Ising model on the layered tetragonal lattice, with J₁, J₂, J₃, J₄, J₅ and J₇

The infinite layered tetragonal lattice consists of the integer points (x, y, z), with metric R² = 2x² + 2y² + 3z². Each site has a spin σ = ±1, and H = Σ J σᵢσⱼ, counting each pair once, with couplings labelled by symmetry class.

class | R² | example | pairs per site
1 | 2 | (0,0,0) to (1,0,0) | 2
2 | 3 | (0,0,0) to (0,0,1) | 1
3 | 4 | (0,0,0) to (1,1,0) | 2
4 | 5 | (0,0,0) to (1,0,1) | 4
5 | 7 | (0,0,0) to (1,1,1) | 4
7 | 10 | (0,0,0) to (2,1,0) | 4

Bound the ground-state energy per site, E₀, for (J₁, J₂, J₃, J₄, J₅, J₇) = (−5, 2, −1, 1, −1, 1), (3, −1, 1, 1, 1, −1), (8, 3, 4, 1, 1, −1), (4, 3, 3, 1, 3, −2) and (−20, 9, 15, −5, 5, 18).

With spatial averages C = ⟨σᵢσⱼ⟩, the energy per site is E = 2J₁C₁ + J₂C₂ + 2J₃C₃ + 4J₄C₄ + 4J₅C₅ + 4J₇C₇. An inequality that holds in every state of a small cluster can be averaged over all the cluster's symmetry images. That makes it a linear constraint on these moments in any configuration, periodic or not. Below, a, b, c, … are the values on a cluster's sites, in order, and brackets give the classes of their pairs. Each step adds a constraint that the last optimum violates, and minimizes E again. The steps were picked from a wider search, with the final certificate known.

For (−5, 2, −1, 1, −1, 1), E = −10C₁ + 2C₂ − 2C₃ + 4C₄ − 4C₅ + 4C₇. Term by term, E ≥ −26 at the moments (C₁, C₂, C₃, C₄, C₅, C₇) = (1, −1, 1, −1, 1, −1).
On the right triangle a (0,0,0), b (0,1,0), c (1,0,1) [ab in class 1; ac in 4; bc in 5], ⟨(a−b+c)²⟩ = 3 − 2C₁ + 2C₄ − 2C₅ ≥ 1, as the sum is odd, so L₁ = 1 − C₁ + C₄ − C₅ ≥ 0. It was −2 at the last optimum; now linear programming gives E ≥ −18 at (1, −1, 1, −1, −1, −1).
On the triangle a (0,0,0), b (1,0,0), c (2,1,0) [ab in 1; bc in 3; ac in 7], (a−b+c)² ≥ 1 gives L₂ = 1 − C₁ − C₃ + C₇ ≥ 0. It was −2; now E ≥ −14 at (1, −1, −1, −1, −1, −1).
On (0,0,0), (1,0,0), (0,1,0) [ab, ac in 1; bc in 3], (b+c−a)² ≥ 1 gives L₃ = 1 − 2C₁ + C₃ ≥ 0. It was −2; now E ≥ −34/3 at (1/3, −1, −1/3, −1, −1/3, −1).
On (0,0,0), (2,1,0), (1,2,0) [bc in 3; ab, ac in 7], (a+b+c)² ≥ 1 gives L₄ = 1 + C₃ + 2C₇ ≥ 0. It was −4/3; now E ≥ −11 at (1/2, −1, 0, −1, −1/2, −1/2).
The certificate is E + 11 = 4L₁ + (7/2)L₂ + (5/4)L₃ + (1/4)L₄ + 2(1 + C₂), in which no term is negative. From above, a search of periodic cells suggests σ = −1 only where y + 2z ≡ 0, 1 mod 4 (4-site cell). Per cell 2 of 8, 4 of 4, 4 of 8, 12 of 16, 8 of 16 and 12 of 16 pairs are antiparallel, and the moments are (1/2, −1, 0, −1/2, 0, −1/2), so E₀ = −11.
Relative to the ordering energy (a uniformly random configuration’s energy minus this one’s), 11, the gap went 136%, 64%, 27%, 3.0%, 0, and dropping one constraint reopens it to 64% (L₁), 64% (L₂), 15% (L₃) or 3.0% (L₄). The simpler choice of σ = −1 only where z ≡ 0 mod 2 (2-site cell) has moments (1, −1, 1, −1, −1, 1), so the certificate's nonzero term is L₄ = 4, and it lies (1/4)·4 = 1 above the lower bound.

For (3, −1, 1, 1, 1, −1), E = 6C₁ − C₂ + 2C₃ + 4C₄ + 4C₅ − 4C₇. With L₁ to L₄, E ≥ −21 at (−1, 1, −1, −1, −1, 1).
On the sites of L₁, (a+b+c)² ≥ 1 gives L₅ = 1 + C₁ + C₄ + C₅ ≥ 0. It was −2; now E ≥ −13 at (−1, 1, −1, −1, 1, 1).
On the sites of L₄, (b+c−a)² ≥ 1 gives L₆ = 1 + C₃ − 2C₇ ≥ 0. It was −2; now E ≥ −9 at (−1, 1, −1, −1, 1, 0).
On (0,0,0), (2,1,0), (1,0,1) [ac in 4; bc in 5; ab in 7], (a−b+c)² ≥ 1 gives L₇ = 1 + C₄ − C₅ − C₇ ≥ 0. It was −1, but (−1, 1, −1, −1/2, 1/2, 0) still reaches −9.
On the sites of L₃, (a+b+c)² ≥ 1 gives L₈ = 1 + 2C₁ + C₃ ≥ 0. It was −2, but (−1, 1, 1, 0, 0, 1) still reaches −9.
On (0,0,0), (1,1,0), (0,0,1) [ac in 2; ab in 3; bc in 5], (b+c−a)² ≥ 1 gives L₉ = 1 − C₂ − C₃ + C₅ ≥ 0. It was −1; now E ≥ −8 at (−1, 0, 1, 0, 0, 1).
The certificate is E + 8 = (7/2)L₅ + (7/4)L₆ + (1/2)L₇ + (5/4)L₈ + L₉. Take σ = −1 only where 2x + y ≡ 0, 1 mod 4 (4-site cell). Per cell 6 of 8, 0 of 4, 4 of 8, 12 of 16, 8 of 16 and 4 of 16 pairs are antiparallel, and the moments are (−1/2, 1, 0, −1/2, 0, 1/2), so E₀ = −8.
Relative to the ordering energy, 8, the gap went 163%, 63%, 13%, 13%, 13%, 0, and dropping one constraint reopens it to 88% (L₅), 38% (L₆), 13% (L₇), 13% (L₈) or 13% (L₉). The simpler choice of σ = −1 only where y ≡ 0 mod 2 (2-site cell) has moments (0, 1, −1, 0, −1, 0), so the certificate's nonzero term is L₇ = 2, and it lies (1/2)·2 = 1 above the lower bound.

For (8, 3, 4, 1, 1, −1), E = 16C₁ + 3C₂ + 8C₃ + 4C₄ + 4C₅ − 4C₇. With L₁ to L₉, E ≥ −15 at (−1, −1, 1, 0, 0, 1).
On the sites of L₂, (a+b−c)² ≥ 1 gives L₁₀ = 1 + C₁ − C₃ − C₇ ≥ 0. It was −2, but (−1/2, −1, 0, −1/2, 0, 1/2) still reaches −15.
On (0,0,0), (1,0,0), (0,0,1) [ab in 1; ac in 2; bc in 4], (a+b+c)² ≥ 1 gives L₁₁ = 1 + C₁ + C₂ + C₄ ≥ 0. It was −1, but (−1/2, −1, 0, 1/2, −1, 1/2) still reaches −15.
On the sites of L₉, (a+b+c)² ≥ 1 gives L₁₂ = 1 + C₂ + C₃ + C₅ ≥ 0. It was −1; now E ≥ −27/2 at (−1/2, −1/2, 0, 0, −1/2, 1/2).
On a (0,0,0), b (1,0,0), c (0,1,0), d (1,0,1), e (0,1,1) [ab, ac in 1; bd, ce in 2; bc, de in 3; ad, ae in 4; be, cd in 5], ⟨(a+b+c+d+e)²⟩ = 5 + 4C₁ + 4C₂ + 4C₃ + 4C₄ + 4C₅ ≥ 1, so L₁₃ = 1 + C₁ + C₂ + C₃ + C₄ + C₅ ≥ 0. It was −1/2; now E ≥ −12 at (−1/2, 0, 0, −1/2, 0, 1/2).
On a (0,0,0), b (1,0,0), c (0,1,0), d (0,0,1), e (1,0,1) [ab, ac, de in 1; ad, be in 2; bc in 3; ae, bd, cd in 4; ce in 5], ⟨(a+b+c+d+e)²⟩ = 5 + 6C₁ + 4C₂ + 2C₃ + 6C₄ + 2C₅ ≥ 1, so L₁₄ = 2 + 3C₁ + 2C₂ + C₃ + 3C₄ + C₅ ≥ 0. It was −1, but (−1/2, 0, 0, 0, −1/2, 1/2) still reaches −12.
On a (0,−1,0), b (0,0,0), c (2,0,0), d (0,1,0), e (1,0,1) [ab, bd in 1; be, ce in 4; ae, de in 5; ad, bc in a further class 6, with R² = 8; ac, cd in 7], ⟨(a+b−c+d+e)²⟩ = 5 + 4C₁ + 4C₅ − 4C₇ ≥ 1, so L₁₅ = 1 + C₁ + C₅ − C₇ ≥ 0. It was −1/2; now E ≥ −11 at (−1/2, −1, 0, 1/2, 0, 1/2).
The certificate is E + 11 = L₆ + 5L₈ + L₁₃ + L₁₄ + 2L₁₅. Take σ = −1 only where 2x + y + 2z ≡ 0, 1 mod 4 (4-site cell). Per cell 6 of 8, 4 of 4, 4 of 8, 4 of 16, 8 of 16 and 4 of 16 pairs are antiparallel, which matches the optimum, so E₀ = −11.
Relative to the ordering energy, 11, the gap went 36%, 36%, 36%, 23%, 9.1%, 9.1%, 0, and dropping one constraint reopens it to 12% (L₆), 91% (L₈), 3.6% (L₁₃), 9.1% (L₁₄) or 9.1% (L₁₅). For general couplings the multipliers are (2J₃ + 2J₄ − J₁ − 4J₅ − 6J₇)/4 on L₆, (3J₁ + 2J₃ − 6J₄ − 4J₅ + 2J₇)/4 on L₈, (J₁ + 4J₂ − 2J₃ − 10J₄ − 4J₅ − 2J₇)/2 on L₁₀, 3J₂ − 8J₄ on L₁₃, 4J₄ − J₂ on L₁₄ and 4J₄ + 4J₅ − 2J₂ on L₁₅. Varying J₇ alone, the proof holds for −11 ≤ J₇ ≤ −1. Below −11 the structure is beaten by σ = −1 only where z ≡ 0 mod 2 (2-site cell), with moments (1, −1, 1, −1, −1, 1).

For (4, 3, 3, 1, 3, −2), E = 8C₁ + 3C₂ + 6C₃ + 4C₄ + 12C₅ − 8C₇. With L₁ to L₁₅, E ≥ −15 at (0, 1, −1, 0, −1, 0).
The certificate is E + 15 = L₅ + (5/2)L₆ + (1/2)L₈ + 3L₁₃ + 3L₁₅ + 5(1 + C₅). Take σ = −1 only where y ≡ 0 mod 2 (2-site cell). Per cell 2 of 4, 0 of 2, 4 of 4, 4 of 8, 8 of 8 and 4 of 8 pairs are antiparallel, which matches the optimum, so E₀ = −15.
Relative to the ordering energy, 15, dropping one constraint reopens the gap to 20% (L₁₅). Dropping just L₅, L₆, L₈ or L₁₃ costs nothing. As C₂ = 1 − L₅ − (1/2)L₆ − (1/2)L₈ + L₁₃ + L₁₅ − (1 + C₅), and C₂ ≤ 1 always, any configuration within ε of E₀ has 1 − ε ≤ C₂ ≤ 1.

For (−20, 9, 15, −5, 5, 18), E = −40C₁ + 9C₂ + 30C₃ − 20C₄ + 20C₅ + 72C₇. With L₁ to L₁₅, E ≥ −96 at (1/2, 0, 0, 1, −1, −1/2).
On the sites of L₁, (b+c−a)² ≥ 1 gives L₁₆ = 1 − C₁ − C₄ + C₅ ≥ 0. It was −3/2; now E ≥ −75 at (1/2, −1, 0, 1, 1/2, −1/2).
On the sites of L₁₁, (a−b+c)² ≥ 1 gives L₁₇ = 1 − C₁ + C₂ − C₄ ≥ 0. It was −3/2; now E ≥ −141/2 at (1/2, −1/2, 0, 0, −1/2, −1/2).
On the sites of L₁₅, ⟨(a−b+c+d+e)²⟩ = 5 − 4C₁ + 4C₅ + 4C₇ ≥ 1, so L₁₈ = 1 − C₁ + C₅ + C₇ ≥ 0. It was −1/2; now E ≥ −66 at (1/2, 0, 0, 1/2, 0, −1/2).
On a (0,0,0), b (1,0,0), c (0,1,0), d (1,1,0), e (0,0,1), f (1,0,1), g (0,1,1) [ab, ac, bd, cd, ef, eg in 1; ae, bf, cg in 2; ad, bc, fg in 3; af, ag, be, ce, df, dg in 4; bg, cf, de in 5], ⟨(b+c+f+g−a−d−e)²⟩ = 7 − 12C₁ + 6C₂ + 6C₃ − 12C₄ + 6C₅ ≥ 1, so L₁₉ = 1 − 2C₁ + C₂ + C₃ − 2C₄ + C₅ ≥ 0. It was −1; now E ≥ −57 at (1/2, 1, 0, 1/2, 0, −1/2).
The certificate is E + 57 = 8L₂ + (3/2)L₃ + (55/2)L₄ + L₉ + 9L₁₈ + 10L₁₉. Take σ = −1 only where y ≡ 0, 1 mod 4 (4-site cell). Per cell 2 of 8, 0 of 4, 4 of 8, 4 of 16, 8 of 16 and 12 of 16 pairs are antiparallel, which matches the optimum, so E₀ = −57.
Relative to the ordering energy, 57, the gap went 68%, 32%, 24%, 16%, 0, and dropping one constraint reopens it to 28% (L₂), 1.8% (L₃), 81% (L₄), 16% (L₁₈) or 16% (L₁₉). Dropping just L₉ costs nothing. For general couplings the multipliers are (2J₇ − J₁ − 2J₃ − 2J₄ − 4J₅)/2 on L₂, (2J₃ + 2J₄ − 3J₁ − 2J₂ − 4J₅ − 2J₇)/4 on L₃, (J₁ − 2J₂ + 2J₃ − 6J₄ − 4J₅ + 6J₇)/4 on L₄, −J₂ − 2J₄ on L₉, J₂ + 4J₄ + 4J₅ on L₁₈ and −2J₄ on L₁₉. Varying J₅ alone, the proof holds for 11/4 ≤ J₅ ≤ 13/2. Above 13/2 the structure is beaten by σ = −1 only where x + y + z ≡ 0 mod 2 (2-site cell), with moments (−1, −1, 1, 1, −1, −1).

The searches whose results were kept took 1 s.